Quantum Max Cut on a polyhedron of 4 triangles and 6 quadrilaterals

On 10 qubits, hᵢⱼ = (1 − SWAPᵢⱼ)/2 projects on a singlet. Bound the top eigenvalue λ of Σ hᵢⱼ over the 18 edges 1–2, 1–3, 1–8, 2–3, 2–10, 3–4, 4–5, 4–7, 4–8, 4–10, 5–6, 5–10, 6–7, 6–9, 7–8, 8–9, 8–10, 9–10.

Bounds are rounded outwards (lower ones down, upper ones up). Percentages come from the printed bounds, and the share of λ that the matching achieves is rounded down.

Any state's score bounds λ from below. A maximum cut, {1,3,5,7,9,10} | {2,4,6,8}, misses 1–3, 4–8, 5–10, 9–10, and scores 14/2 as a product state. Singlets on the matching 1–8, 2–3, 4–7, 5–10, 6–9 leave 1/4 on the other edges, and score 5 + 13/4 = 8.25.

From above, a star of d edges has Σh ≤ (d+1)/2, so the positive parts of 2⟨h⟩ − 1 form a fractional matching. Its dual, yᵢ + yⱼ ≥ 1 with y = 1/2 on every vertex, gives λ ≤ (18 + 5)/2 = 11.5.

Squares of Hermitian operators are nonnegative, and expand by h² = h and {hᵢⱼ, hᵢₖ} = (hᵢⱼ + hᵢₖ − hⱼₖ)/2. Images are under the 6 symmetries generated by (1 2)(5 7)(8 10) and (2 3)(4 10)(7 9).
  (2 − (h₄,₅ + h₅,₆ + h₅,₁₀))² = 4 − 2(h₄,₅ + h₅,₆ + h₅,₁₀) − 0.5(h₄,₆ + h₄,₁₀ + h₆,₁₀), weight 3, 3 images
  (2 − (h₅,₆ + h₆,₇ + h₆,₉))² = 4 − 2(h₅,₆ + h₆,₇ + h₆,₉) − 0.5(h₅,₇ + h₅,₉ + h₇,₉), weight 42
  (10 − 5h₁,₈ − 2(h₄,₈ + h₈,₁₀) − 4(h₇,₈ + h₈,₉))² = 100 − 45h₁,₈ − 21(h₄,₈ + h₈,₁₀) − 38(h₇,₈ + h₈,₉) − 5(h₁,₄ + h₁,₁₀) − 10(h₁,₇ + h₁,₉) − 4(h₄,₇ + h₄,₉ + h₇,₁₀ + h₉,₁₀) − 2h₄,₁₀ − 8h₇,₉, weight 2, 3 images
  (3 − 2(h₁,₂ + h₁,₃ + h₂,₃))² = 9 − 6(h₁,₂ + h₁,₃ + h₂,₃), weight 15
The weighted sum is ≥ 0, with constant 3×3×4 + 42×4 + 3×2×100 + 15×9 = 939. Dropping non-edges, each coefficient of −h should reach 90:
  1–2, 1–3, 2–3: 15×6 = 90
  1–8, 2–10, 3–4: 2×45 = 90
  4–5, 4–7, 5–10, 7–8, 8–9, 9–10: 3×2 + 2×4 + 2×38 = 90
  4–8, 4–10, 8–10: 3×0.5 + 2×2×21 + 2×2 = 89.5, short by 0.5 each
  5–6, 6–7, 6–9: 3×2 + 42×2 = 90
Since h ≤ 1, λ ≤ (939 + 1.5)/90 = 10.45.

Diagonalization certifies 9.3326 ≤ λ ≤ 9.3327. Measured from the lower end, the stars are 23% off and these squares 12%. At level k of a hierarchy, a semidefinite program finds the best sum of squares of degree-k polynomials in Paulis or swaps:
  Pauli level 1 (12 moments): λ ≤ 12.8637, 38% off
  swap level 1 (132 moments): λ ≤ 9.7904, 4.9% off
  Pauli level 2 (132 moments, 0.1 s): λ ≤ 9.5979, 2.8% off
  swap level 1 plus products of two edges (542 moments, 0.9 s): λ ≤ 9.3356, 0.032% off

Uncertified ⟨h⟩ at swap level 1 (in brackets, one of several top eigenstates, symmetrized), for one edge of each symmetry class: 0.49 (0.48) on 1–2, 0.74 (0.65) on 1–8, 0.54 (0.54) on 4–5, 0.31 (0.28) on 4–8, 0.65 (0.62) on 5–6.

Total spin 5 scores 0. For each lower total spin S, the top eigenvalue, and its bound from swap level 1 with ⟨hS²⟩ = S(S+1)⟨h⟩ imposed:
  S = 4, irrep [9,1], dimension 10 − 1 = 9: x/2 ≈ 3.326, where x³ − 13x² + 52x − 65 = 0; bound 3.397
  S = 3, irrep [8,2], dimension 45 − 10 = 35: 5.852; bound 6.154
  S = 2, irrep [7,3], dimension 120 − 45 = 75: 7.775; bound 8.196
  S = 1, irrep [6,4], dimension 210 − 120 = 90: 9.296; bound 9.500
  S = 0, irrep [5,5], dimension 252 − 210 = 42: 9.333; bound 9.619
Only S = 0 and 1 have bounds reaching λ.

By the printed squares alone, the matching achieves 8.25/10.45 ≥ 78.9% of λ.